Twelve strictly correlated electrons in a harmonic dot

In the continuous plane, twelve electrons have the angle-averaged density ρ of oscillator orbitals of unit length. By radial nodes and angular momentum, the occupations are 2 in (0, 0), 4 in (0, 1), 4 in (0, 2) and 2 in (1, 0). Pairs at distance d repel with w = 1/d. V is the least mean repulsion of any plan, a joint distribution of the 12 positions with density ρ.

Bounds on V are rounded outwards (lower ones down, upper ones up), and percentages come from the printed numbers unless stated otherwise.

A first bound uses only ∫r²ρ = 2·1 + 4·2 + 4·3 + 2·3 = 28. As Σ_{i<j} d² = 12Σ|r_i|² − |Σr_i|², the mean d² of the 66 pairs is at most (2/11)·28 ≈ 5.09, and since w is falling and convex in d², V is at least 66 times w at that d²: V ≥ 29.2.

Upper bounds. The mean number N(r) within r is 1, 2, … at r = 0.529, 0.777, 0.971, 1.13, 1.28, 1.41, 1.54, 1.67, 1.82, 2.00, 2.24. Cut ρ into 2400 thin annuli of equal weight, deal them into 200 equally likely configurations, optimize each one's angles and rotate it at random. Placing electrons at N(r) = t, 1 + t, 2 + t, … for 0 < t < 1 gives V ≤ 37.587, the zigzag t, 2 − t, 2 + t, 4 − t, 4 + t, … gives 37.502, and annealing the deal gives 37.476 (8 s).

Lower bounds. Suppose w ≥ g = u(r) + u(r′) + Σ_{l≤L} K_l(r, r′) cos lθ at all radii and mutual angles θ, where each kernel K_l is positive semidefinite. Summed over all pairs and self-pairs, its term is a sum of squared multipole moments, which average at least those of ρ (zero for l > 0). So V ≥ 11∫ρu + ½∬ρρK₀ − ½Σ∫ρK_l(r, r). A semidefinite program finds g in 20 radial splines, and interval arithmetic checks it everywhere, lowering it slightly where needed. Gaps to the best plan are relative to its repulsion:
L | unknowns | V ≥ | gap | time | g at r = r′ = 1.4
0 | 210 | 26.030 | 31% | 5 s | 0.357
1 | 420 | 33.203 | 11% | 10 s | 0.503 + 0.212 cos θ
2 | 630 | 35.822 | 4.4% | 9 s | 0.588 + 0.335 cos θ + 0.105 cos 2θ
3 | 840 | 36.885 | 1.6% | 10 s | 0.645 + 0.422 cos θ + 0.172 cos 2θ + 0.057 cos 3θ
4 | 1050 | 37.284 | 0.51% | 15 s | 0.683 + 0.481 cos θ + 0.219 cos 2θ + 0.093 cos 3θ + 0.030 cos 4θ
6 | 1470 | 37.438 | 0.10% | 19 s | 0.716 + 0.535 cos θ + 0.264 cos 2θ + 0.128 cos 3θ + 0.057 cos 4θ + 0.020 cos 5θ + 0.004 cos 6θ
8 | 1890 | 37.439 | 0.099% | 26 s | 0.716 + 0.535 cos θ + 0.264 cos 2θ + 0.129 cos 3θ + 0.057 cos 4θ + 0.021 cos 5θ + 0.004 cos 6θ
Terms of g under 0.0005 in size are left out.

So 37.439 ≤ V ≤ 37.476. What follows is uncertified. In the best plan, multipole fluctuations account for 6% of the unrounded gap (l = 0), 7% (l = 1), 14% (l = 2), 5% (l = 3), 6% (l = 4) and 3% (l = 5). The rest is any other l, w − g on the plan's pairs, and discretization.

The bound's derivative approximates the Kantorovich potential v = δV/δρ; a trap −v would balance the repulsion. The last three columns are averages over the best plan, for an electron at r and for the count within r:
r | N(r) | ρ | v − v(2.7) | r² × outward force | distance to nearest neighbour | count's variance
0.23 | 0.21 | 1.2 | 4.81 | 0.03 | 0.97 | 0.16
0.4 | 0.60 | 1.1 | 4.69 | 0.15 | 1.0 | 0.24
0.73 | 1.79 | 0.96 | 4.28 | 0.85 | 0.97 | 0.27
0.97 | 3.00 | 0.94 | 3.86 | 1.85 | 1.0 | 0.22
1.2 | 4.46 | 0.93 | 3.36 | 3.50 | 1.0 | 0.51
1.3 | 5.18 | 0.91 | 3.12 | 4.31 | 1.0 | 1.40
1.5 | 6.70 | 0.81 | 2.60 | 6.00 | 1.1 | 0.28
1.6 | 7.46 | 0.74 | 2.33 | 6.73 | 1.1 | 0.42
1.8 | 8.87 | 0.57 | 1.81 | 8.10 | 1.2 | 1.15
2 | 10.02 | 0.40 | 1.33 | 9.20 | 1.2 | 0.22
2.4 | 11.40 | 0.14 | 0.499 | 10.49 | 1.4 | 0.36
2.7 | 11.81 | 0.047 | 0 | 10.97 | 1.6 | 0.16

How closely the rounded series for g follow w at r = r′ = 1.4 (rounded and not yet lowered, they can slightly exceed it):
θ | w | L = 1 | L = 2 | L = 4 | L = 8
15° | 2.736 | 0.708 | 1.003 | 1.418 | 1.587
30° | 1.380 | 0.687 | 0.931 | 1.194 | 1.261
45° | 0.933 | 0.653 | 0.825 | 0.927 | 0.931
60° | 0.714 | 0.609 | 0.703 | 0.706 | 0.709
75° | 0.587 | 0.558 | 0.584 | 0.567 | 0.583
90° | 0.505 | 0.503 | 0.483 | 0.494 | 0.505
105° | 0.450 | 0.448 | 0.410 | 0.450 | 0.448
120° | 0.412 | 0.397 | 0.368 | 0.411 | 0.411
150° | 0.370 | 0.319 | 0.350 | 0.361 | 0.370
180° | 0.357 | 0.291 | 0.358 | 0.358 | 0.356

Each program's dual is a relaxed pair distribution. In any plan 12 + 2⟨Σ_{i<j} cos lθ⟩ is a mean square, but these distributions need to keep it nonnegative only for l ≤ L:
l | L = 1 | L = 2 | L = 4 | L = 8 | plan
1 | 0.4 | 0.1 | 0.2 | 0.3 | 0.3
2 | −114 | 1.8 | 0.3 | 0.4 | 0.3
3 | 44 | −104 | 3 | 0.9 | 0.6
4 | 125 | 53 | 6 | 9 | 9
5 | −36 | 22 | −63 | 2.5 | 1.8
6 | −82 | 101 | 74 | 1.3 | 1.5

Some of the plan's configurations, as radii and angles from the outermost, with their repulsion before rounding:
2.3 at 0°, 2.3 at 106°, 1.9 at 292°, 1.9 at 173°, 1.8 at 232°, 1.2 at 76°, 1.2 at 28°, 1.1 at 332°, 1.1 at 133°, 0.91 at 268°, 0.89 at 197°, 0.16 at 50°: repulsion 37.0
2.5 at 0°, 2.4 at 114°, 1.9 at 181°, 1.9 at 292°, 1.6 at 237°, 1.3 at 80°, 1.3 at 32°, 1.2 at 337°, 1.1 at 136°, 0.81 at 198°, 0.78 at 276°, 0.28 at 58°: repulsion 36.9
2.2 at 0°, 2.2 at 162°, 1.8 at 81°, 1.8 at 261°, 1.6 at 306°, 1.6 at 215°, 1.3 at 121°, 1.3 at 41°, 0.94 at 347°, 0.93 at 175°, 0.66 at 261°, 0.37 at 80°: repulsion 37.8
2.5 at 0°, 2.1 at 170°, 1.8 at 263°, 1.7 at 85°, 1.5 at 308°, 1.5 at 219°, 1.4 at 41°, 1.4 at 127°, 1.0 at 352°, 0.83 at 177°, 0.60 at 270°, 0.44 at 77°: repulsion 37.7
2.8 at 0°, 2.0 at 178°, 1.7 at 267°, 1.7 at 90°, 1.5 at 312°, 1.5 at 44°, 1.4 at 223°, 1.4 at 133°, 1.1 at 358°, 0.76 at 178°, 0.56 at 279°, 0.50 at 76°: repulsion 37.6